A Delsarte–Yudin test of the axes through a regular simplex with 15 vertices as a ground state of 1/r⁴ on ℝP¹³

N = 15 undirected axes in ℝ¹⁴ act as classical particles. Two at an angle θ have the distance r = sin θ. The energy E sums 1/r⁴ over all 105 pairs, and E₀ is its minimum. The candidate is the axes through the vectors in ℝ¹⁵ with 1 entry 14 and 14 entries −1, normalized, in the hyperplane of zero sum.

Bounds are rounded outwards (lower ones down, upper ones up).

Each has squared length 210. Moving j of the positive entries, in C(1, j) C(14, j) ways, lowers the dot product by 225j, so the inner product of the unit vectors is 1 − (15/14)j. For axes these inner products are squared.

With t = cos²θ, a pair has f(t) = 1/(1 − t)². The zonal polynomials of ℝP¹³ are P₁ = (14t − 1)/13, P₂ = (96t² − 32t + 1)/65, P₃ = (528t³ − 360t² + 54t − 1)/221, … Decimals are calculated from unrounded values, and then rounded.
t | partners n | f | P₁ | P₂ | P₃
1/196 | 14 | 38416/38025 | −1/14 | 31/2401 | −0.0033203
So E/N = ½ Σ n f = 268912/38025. The candidate's structure factors S_k = 1 + Σ n P_k are S₁ = 0, S₂ = 405/343, S₃ = 544875/571438, so it's a 1-design. Any configuration's S_k are sums of squares, and for h = Σ c_k P_k,
2E/N = 15c₀ − h(1) + Σ n (f − h) + Σ_(k≥1) c_k S_k.
A bound needs h ≤ f and c₁, c₂, … ≥ 0.

Equality needs h to touch f at the candidate's value of t, tangentially. That takes degree 1, which the design's strength covers. At t = 1/196, f = 38416/38025 and f′ = 2.030927, so the tangent is h = 653072/570375 + 1.885861 P₁. The slack f − h = (38416/7414875)(t − 1/196)²(587 − 392t)/(1 − t)² is nonnegative on [0, 1).

Hence E₀/N ≥ (15c₀ − h(1))/2 = (15 × 653072/570375 − 38416/12675)/2. Both slack sums vanish exactly on the candidate, so it is a ground state, and 7.07197 ≤ E₀/N ≤ 7.07198. Newton's products have no negative coefficient on P₁, P₂, …, so the proof works for every f with nonnegative derivatives: the candidate is universally optimal in Cohn and Kumar's sense.